Counting the levels of a Coulomb centre inside an attractive shell

In the continuum in three dimensions, H = −½∇² + V(r) in atomic units, with V(r) = −1/r − 0.1e^(−(r − 3)²). For E = −0.008, −0.014 and −0.03, limit the number N(ℓ) of levels below E with angular momentum ℓ, and the total Σ(2ℓ + 1)N(ℓ).

Limits and their constants are rounded outwards to the digits shown (lower ones down, upper ones up), before being turned into whole counts; bounds on q may have an extra margin. The tables' limits and the percentages come from the printed numbers.

In t = ln r, N(ℓ) counts the levels of −d²/dt² − q below −λ², where λ = ℓ + ½ and q = r²(E − V)/0.5. At E = −0.008, q = 2r − 0.016r² + 0.2r²e^(−(r − 3)²), which peaks at r ≈ 62 and vanishes at 125. As q ≤ 62.51 ≤ 8.5², only ℓ ≤ 7 can count (Hardy). Each nodal interval needs its own share of ∫q₊^p dt, where q₊ = max(q, 0) (Bargmann for p = 1, otherwise Glaser–Martin–Grosse–Thirring):
∫q₊ dt ≈ 126.063, times 1/2, gives N ≤ 63.04/λ
∫q₊² dt ≈ 5222.9, times 3/16, gives N ≤ 979.3/λ³
∫q₊⁴ dt ≈ 1.3952×10⁷, times 945/8192, gives N ≤ 1610000/λ⁷
∫√q₊ dt ≈ 25.044, times 2/π, gives N ≤ 15.95, as V is monotonic (Calogero–Cohn)
Solvable wells in t, with y ∝ r^b, give both limits. Morse's c + A(2y − y²) has ⌈(√A − √(λ² − c))/|b| − ½⌉ levels. A negative count means none. Interval arithmetic proves:
(a) Aimed at ℓ = 0, y = r/62 allows q ≥ 62(2y − y²), so N ≥ ⌈7.374 − λ⌉.
(b) Aimed at ℓ = 5, y = r/62 allows q ≤ 2.1 + 61(2y − y²), so N ≤ ⌈7.311 − √(λ² − 2.1)⌉ for λ² > 2.1.
(c) Aimed at ℓ = 0, y = (r/58)^(3/4) allows q ≤ 64(2y − y²), so N ≤ ⌈61/6 − 4λ/3⌉.
The table has the three integral limits that depend on λ, which are to be rounded down, and the lettered ones, which are to be rounded up. Then come the range that all the limits prove, Calogero and Cohn's included, and the true N from a validated node count.
ℓ | p=1 | p=2 | p=4 | (a) | (b) | (c) | proved | N
0 | 126.1 | 7840 | 207000000 | 6.87 | none | 9.50 | 7–10 | 7
1 | 42.1 | 291 | 94300 | 5.87 | 6.93 | 8.17 | 6–7 | 7
2 | 25.3 | 62.7 | 2640 | 4.87 | 5.28 | 6.84 | 5–6 | 6
3 | 18.1 | 22.9 | 251 | 3.87 | 4.13 | 5.50 | 4–5 | 4
4 | 14.1 | 10.8 | 43.1 | 2.87 | 3.06 | 4.17 | 3–4 | 3
5 | 11.5 | 5.89 | 10.6 | 1.87 | 2.01 | 2.84 | 2–3 | 2
6 | 9.70 | 3.57 | 3.29 | 0.87 | 0.98 | 1.50 | 1 | 1
7 | 8.41 | 2.33 | 1.21 | −0.13 | −0.04 | 0.17 | 0 | 0
The total, 148, is bracketed by 7 + 18 + 25 + 28 + 27 + 22 + 13 = 140 and 10 + 21 + 30 + 35 + 36 + 33 + 13 = 178. For ℓ ≤ 7, Bargmann alone allows 987, and all the integrals 439. Numerically, as λ rises from ½, N drops at λ ≈ 1.516, 2.501, 3.412, 4.406, 5.406, 6.406 and 7.406. These have Σλ ≈ 31.053 and Σλ³ ≈ 971.46, which are 49% and 99% of their Lieb–Thirring limits, 63.04 and 979.3.

At E = −0.014, q = 2r − 0.028r² + 0.2r²e^(−(r − 3)²), which peaks at r ≈ 36 and vanishes at 71.4. As q ≤ 35.72 ≤ 6.5², only ℓ ≤ 5 can count. The integrals are about 72.492, 1715.0, 1488900 and 18.984, so N ≤ 36.25/λ, 321.6/λ³, 171800/λ⁷ and 12.09.
(a) Aimed at ℓ = 4, y = r/36 allows q ≥ −1.41 + 37(2y − y²), so N ≥ ⌈5.582 − √(λ² + 1.41)⌉.
(b) Aimed at ℓ = 0, y = r/33 allows q ≥ 33(2y − y²), so N ≥ ⌈5.244 − λ⌉.
(c) Aimed at ℓ = 4, y = r/36 allows q ≤ 2.74 + 33(2y − y²), so N ≤ ⌈5.2446 − √(λ² − 2.74)⌉ for λ² > 2.74.
(d) Aimed at ℓ = 0, y = (r/36)^(3/4) allows q ≤ 36(2y − y²), so N ≤ ⌈7.500 − 4λ/3⌉.
ℓ | p=1 | p=2 | p=4 | (a) | (b) | (c) | (d) | proved | N
0 | 72.5 | 2580 | 22000000 | 4.29 | 4.74 | none | 6.84 | 5–7 | 6
1 | 24.2 | 95.3 | 10100 | 3.66 | 3.74 | none | 5.50 | 4–6 | 5
2 | 14.5 | 20.6 | 282 | 2.81 | 2.74 | 3.38 | 4.17 | 3–4 | 4
3 | 10.4 | 7.51 | 26.8 | 1.88 | 1.74 | 2.17 | 2.84 | 2–3 | 2
4 | 8.06 | 3.53 | 4.60 | 0.92 | 0.74 | 1.07 | 1.50 | 1–2 | 1
5 | 6.60 | 1.94 | 1.13 | −0.05 | −0.26 | −0.0003 | 0.17 | 0 | 0
The total, 64, is bracketed by 5 + 12 + 15 + 14 + 9 = 55 and 7 + 18 + 20 + 21 + 18 = 84.

At E = −0.03, q = 2r − 0.06r² + 0.2r²e^(−(r − 3)²), which peaks at r ≈ 17 and vanishes at 33.3. As q ≤ 16.67 ≤ 4.5², only ℓ ≤ 3 can count. The integrals are about 34.397, 383.97, 71790 and 13.040, so N ≤ 17.20/λ, 72.00/λ³, 8282/λ⁷ and 8.31.
(a) Aimed at ℓ = 2, y = r/17 allows q ≥ −1.52 + 18(2y − y²), so N ≥ ⌈3.742 − √(λ² + 1.52)⌉.
(b) Aimed at ℓ = 0, y = r/15 allows q ≥ 15(2y − y²), so N ≥ ⌈3.372 − λ⌉.
(c) Aimed at ℓ = 2, y = r/17 allows q ≤ 3.04 + 14(2y − y²), so N ≤ ⌈3.242 − √(λ² − 3.04)⌉ for λ² > 3.04.
(d) Aimed at ℓ = 0, y = (r/15)^(3/4) allows q ≤ 17(2y − y²), so N ≤ ⌈4.998 − 4λ/3⌉.
ℓ | p=1 | p=2 | p=4 | (a) | (b) | (c) | (d) | proved | N
0 | 34.4 | 576 | 1070000 | 2.41 | 2.87 | none | 4.34 | 3–5 | 4
1 | 11.5 | 21.4 | 485 | 1.80 | 1.87 | none | 2.998 | 2–3 | 3
2 | 6.88 | 4.61 | 13.6 | 0.95 | 0.87 | 1.46 | 1.67 | 1–2 | 2
3 | 4.92 | 1.68 | 1.29 | 0.03 | −0.13 | 0.21 | 0.34 | 1 | 1
The total, 30, is bracketed by 3 + 6 + 5 + 7 = 21 and 5 + 9 + 10 + 7 = 31.